A waveguide of width 3 with one bulge

x | 0 | 6 | 12 | 15 | 18 | 21 | 23 | 26
ceiling | 3 | 5 | 3 | 4 | 1 | 0 | −1 | 2
floor | 0 | 1 | −1 | −2 | −4 | −3 | −2 | −1

Two hard walls run straight between these heights, and level beyond them. Bound the eigenvalues λₙ of −∇² below the continuum.

Bounds are rounded outwards (lower ones down, upper ones up), and all levels with the potential V are rounded down. Gaps and percentages come from the printed numbers.

The continuum's edge is π²/9 = 1.096623. A cross-section of width w costs at least V = π²/w², so the lowest level of −f″ + Vf is a lower bound. Trial states f(x) times the local transverse ground state instead see W = V + (π²(a² + ab + b²)/3 + (a − b)²/4)/w², where a and b are the floor's and ceiling's slopes. So every level of −f″ + Wf is an upper bound (Born–Huang).

x | w | a, b | Ww²
0 to 6 | 3 to 4 | 1/6, 1/3 | 115π²/108 + 1/144 = 10.52
6 to 12 | 4 | −1/3, −1/3 | 10π²/9 = 10.97
12 to 15 | 4 to 6 | −1/3, 1/3 | 28π²/27 + 1/9 = 10.35
15 to 18 | 6 to 5 | −2/3, −1 | 46π²/27 + 1/36 = 16.84
18 to 21 | 5 to 3 | 1/3, −1/3 | 28π²/27 + 1/9 = 10.35
21 to 23 | 3 to 1 | 1/2, −1/2 | 13π²/12 + 1/4 = 10.94
23 to 26 | 1 to 3 | 1/3, 1 | 40π²/27 + 1/9 = 14.73

At the energy edge − κ², the solution that decays on the left starts with f′/f = κ. By Sturm, a level lies lower exactly if f has a node or ends with f′/f < −κ. In unit steps, integrate with each step's least V at κ = 0.84, and with its largest W at κ = 0.7. The integration carries unrounded values.

to x | w there | least V | f′/f | largest W | f′/f
1 | 19/6 | 0.984 | 0.785 | 1.168 | 0.738
2 | 10/3 | 0.888 | 0.724 | 1.049 | 0.684
3 | 7/2 | 0.806 | 0.665 | 0.946 | 0.613
4 | 11/3 | 0.734 | 0.609 | 0.858 | 0.540
5 | 23/6 | 0.672 | 0.556 | 0.782 | 0.467
6 | 4 | 0.617 | 0.505 | 0.716 | 0.395
7 | 4 | 0.617 | 0.486 | 0.685 | 0.340
8 | 4 | 0.617 | 0.480 | 0.685 | 0.313
9 | 4 | 0.617 | 0.477 | 0.685 | 0.299
10 | 4 | 0.617 | 0.476 | 0.685 | 0.291
11 | 4 | 0.617 | 0.475 | 0.685 | 0.286
12 | 4 | 0.617 | 0.475 | 0.685 | 0.284
13 | 14/3 | 0.453 | 0.366 | 0.647 | 0.253
14 | 16/3 | 0.347 | 0.234 | 0.475 | 0.091
15 | 6 | 0.274 | 0.090 | 0.364 | −0.158
16 | 17/3 | 0.274 | −0.028 | 0.525 | −0.290
17 | 16/3 | 0.307 | −0.118 | 0.592 | −0.429
18 | 5 | 0.347 | −0.185 | 0.674 | −0.626
19 | 13/3 | 0.395 | −0.222 | 0.551 | −1.883
20 | 11/3 | 0.526 | −0.118 | 0.770 | node
21 | 3 | 0.734 | 0.213 | 1.150 | –
22 | 2 | 1.097 | 0.672 | 2.736 | –
23 | 1 | 2.467 | 1.383 | 10.942 | –
24 | 5/3 | 3.553 | 1.766 | 14.733 | –
25 | 7/3 | 1.813 | 1.236 | 5.304 | –
26 | 3 | 1.097 | 0.902 | 2.706 | –

The first ends above −0.84 with no node, so no level is below 0.3910. The second has a node, so λ₁ ≤ 0.6067. These and finer steps give these levels, where with V only the first is a bound:

step | levels with V | with W
1 | 0.4065, 0.6405, 0.7346, 0.8947, 1.0474 | 0.5969, 0.7659, 0.8933, 1.0350
1/4 | 0.4286, 0.6599, 0.7588, 0.9201, 1.0765 | 0.5597, 0.7511, 0.8502, 0.9994
1/32 | 0.4358, 0.6649, 0.7672, 0.9280, 1.0841 | 0.5500, 0.7463, 0.8384, 0.9904

Cutting off a lead 1.5 widths down with a Robin wall of coefficient κ leaves a tail that costs at least its threshold minus κ². So λₙ is at least the smaller of that and the cut region's n-th level, which finite elements bound by Lehmann–Goerisch. The same functions, with tails that decay at the rate κ, give upper bounds. Binding is the edge minus the upper bound.

n | κ | lower | upper | binding/edge | gap/binding
1 | 0.7563 | 0.524382 | 0.524383 | 52.2% | 0.00017%
2 | 0.6147 | 0.718675 | 0.718678 | 34.5% | 0.00079%
3 | 0.5517 | 0.792181 | 0.792183 | 27.8% | 0.00066%
4 | 0.3767 | 0.954686 | 0.954688 | 12.9% | 0.0014%

Neumann cuts at x = −1.5 and 27.5 leave level 5 at or above 1.097, so exactly four levels lie below the edge. Of the binding energies of the first four, in steps of 1/32, V gives 115%, 114%, 108% and 119%, and W gives 96%, 93%, 85% and 75%. The stepped V also has one spurious level.